Pairing of 45 active neutrons in orbits of a spherical Nilsson potential: quasi-spin bounds

Above a frozen core, the model keeps six levels (1f5/2, 2p1/2, 1g9/2, 0i11/2, 0j15/2, 2d5/2) at ε = 0, 0.7, 4, 5.5, 5.8, 7.3 MeV, with room for 3, 1, 5, 6, 8, 3 time-reversed pairs. Of the 45 neutrons, one in 0i11/2 stays unpaired (seniority 1), and its fixed energy 5.5 is left out. With p_j pairs in level j, and S₊ = Σ S_j₊ creating a pair in any state,
H = 1.4 p₂ + 8 p₃ + 11 p₄ + 11.6 p₅ + 14.6 p₆ − G S₊S₋, G = 0.5 MeV.
Bound the lowest energy E in this sector.

Bounds are rounded outwards (lower ones down, upper ones up), and the terms that go into them to the safe side. Gaps come from the printed numbers, unless stated otherwise.

Blocking leaves Ω = 3, 1, 5, 5, 8, 3 places for 22 pairs. The levels are quasi-spins 3/2, 1/2, 5/2, 5/2, 4, 3/2, with S_j₊S_j₋ = p_j(Ω_j − p_j + 1). The Fermi sea p = (3, 1, 5, 5, 8, 0) gives E ≤ 189.2 − 0.5·(3·1 + 1·1 + 5·1 + 5·1 + 8·1) = 178.2. The total quasi-spin is ≤ 25/2, so its Casimir gives S₊S₋ ≤ 22·4 = 88 and E ≥ 189.2 − 0.5·88 = 145.2. The state φ that attains 88 fills each level to 22/25, and has energy (22/25)·233 − 44 ≤ 161.04.

Cauchy–Schwarz. Here the hole ordering S₊S₋ = S₋S₊ + 19 does better. With weights w = 0.066, 0.024, 0.171, 0.215, 0.338, 0.186 of sum 1, S₋S₊ ≤ Σ S_j₋S_j₊/w_j, so H ≥ Σ f_j(p_j) − 9.5 with convex f_j:
f₁ = −(0.5/0.066)(p + 1)(3 − p), increments −7.58, 7.58, 22.73
f₂ = 1.4 p − (0.5/0.024)(p + 1)(1 − p), increments 22.23
f₃ = 8 p − (0.5/0.171)(p + 1)(5 − p), increments −0.77, 5.08, 10.92, 16.77, 22.62
f₄ = 11 p − (0.5/0.215)(p + 1)(5 − p), increments 4.02, 8.67, 13.33, 17.98, 22.63
f₅ = 11.6 p − (0.5/0.338)(p + 1)(8 − p), increments 2.72, 5.68, 8.64, 11.60, 14.56, 17.52, 20.48, 23.43
f₆ = 14.6 p − (0.5/0.186)(p + 1)(3 − p), increments 11.91, 17.29, 22.66
The 22 smallest increments end at 22.63 (next: 22.66) and give p = (2, 1, 5, 5, 7, 2), so E ≥ −22.728 + 1.4 + 40 + 55 + 69.365 + 21.135 − 9.5 ≥ 154.67.

Hole pairs as bosons. The full levels have Σ 2ε_jΩ_j = 233, and S₊S₋ = S₋S₊ + 19. Since Ω_j − p_j ≥ S_j₋S_j₊/Ω_j, Cauchy–Schwarz shows that each of the 3 missing pairs takes away at most z, for any z > 14.6 with G Σ Ω_j/(z − 2ε_j) ≤ 1. At z = 22.916 that sum is 0.5·(3/22.916 + 1/21.516 + 5/14.916 + 5/11.916 + 8/11.316 + 3/8.316) < 1, so E ≥ 233 − 9.5 − 3·22.916 ≥ 154.75.

Two-level pieces. Write H as a sum of five pieces, each with one step of the spectrum and a share of G, so that E is at least the sum of their minima. With q pairs above level k, a piece is tridiagonal in q, for two quasi-spins that Perron–Frobenius makes maximal.
k | piece | quasi-spins | q | lowest ≥
1 | 1.4 q − 0.015 S₊S₋ | 3/2, 11 | 19 to 22 | 25.390
2 | 6.6 q − 0.12 S₊S₋ | 2, 21/2 | 18 to 21 | 109.286
3 | 3 q − 0.14 S₊S₋ | 9/2, 8 | 13 to 16 | 28.667
4 | 0.6 q − 0.04 S₊S₋ | 7, 11/2 | 8 to 11 | 2.044
5 | 3 q − 0.185 S₊S₋ | 11, 3/2 | 0 to 3 | −9.217
Piece 1 has diagonal (25.415, 27.04, 28.725, 30.47) and off-diagonal −0.015·(√180, √168, √66). Shifted by −25.390, its pivots are 0.0250, 0.0300, 2.08, 5.1 > 0.
Piece 2 has diagonal (109.68, 117.84, 126.48, 135.6) and off-diagonal −0.12·(√228, √240, √126). Shifted by −109.286, its pivots are 0.394, 0.221, 1.56, 25 > 0.
Piece 3 has diagonal (30.46, 33.88, 37.86, 42.4) and off-diagonal −0.14·(√378, √480, √336). Shifted by −28.667, its pivots are 1.79, 1.08, 0.489, 0.28 > 0.
Summing all five, E ≥ 156.17.

Barta. No off-diagonal element of H is positive, so E is at least the least local energy Hψ/ψ of any ψ > 0. With the amplitude Π x_j^p_j on each placement of the 22 pairs, Hψ/ψ = Σ 2ε_j p_j − G[22 + (Σ p_j/x_j)(Σ (Ω_j − p_j) x_j)]. For x = 1, 0.939, 0.651, 0.52, 0.494, 0.363, the five lowest of the 50 fillings p and the highest are
(3, 1, 5, 5, 5, 3): 198.2 − 0.5·(22 + 39.7468·1.482) ≥ 157.747
(3, 1, 5, 5, 8, 0): 189.2 − 0.5·(22 + 37.5552·1.089) ≥ 157.751
(3, 1, 5, 4, 6, 3): 198.8 − 0.5·(22 + 39.848·1.508) ≥ 157.754
(3, 1, 2, 5, 8, 3): 209 − 0.5·(22 + 41.2114·1.953) ≥ 157.757
(3, 1, 5, 3, 7, 3): 199.4 − 0.5·(22 + 39.9492·1.534) ≥ 157.758
(1, 1, 5, 5, 8, 2): 218.4 − 0.5·(22 + 41.0649·2.363) ≥ 158.881
So E ≥ 157.747.

The projected BCS state (S₁₊ + 0.94 S₂₊ + 0.64 S₃₊ + 0.51 S₄₊ + 0.48 S₅₊ + 0.36 S₆₊)²²|blocked⟩/22! has a squared norm of about 2.44×10⁻⁸, the t²² coefficient of (1 + t)³ (1 + 0.8836 t) (1 + 0.4096 t)⁵ (1 + 0.2601 t)⁵ (1 + 0.2304 t)⁸ (1 + 0.1296 t)³. It has ⟨p⟩ ≈ 2.90, 0.961, 4.59, 4.37, 6.88, 2.31 and, from unrounded values, Σ 2ε_j⟨p_j⟩ ≤ 199.59304 and ⟨S₊S₋⟩ ≥ 83.31243, so E ≤ 199.59304 − 0.5·83.31243 ≤ 157.9369. Barta's least and greatest local energies Hψ/ψ for a converged ψ > 0 (50 components, 20 ms) give 157.9360 ≤ E ≤ 157.9361, with ⟨p⟩ ≈ 2.90, 0.961, 4.59, 4.37, 6.89, 2.30. That upper bound is a gain of 20.2639 MeV on the sea, of which this projected state misses 0.0039%.

The column G = 0.5 gives the gap from each lower bound above to 157.9361, as a share of that gain. The other two use their own gains, and retuned, unrounded bounds.
method | G = 0.125 | G = 0.5 | G = 2 | time
Casimir | 1066% | 63% | 13% | <1 ms
Cauchy–Schwarz | 36% | 16% | 10% | 80 ms
bosons | 181% | 16% | 7.7% | 0.2 s
two-level pieces | 141% | 8.7% | 0.54% | 0.1 s
Barta | 75% | 0.93% | 0.061% | 50 ms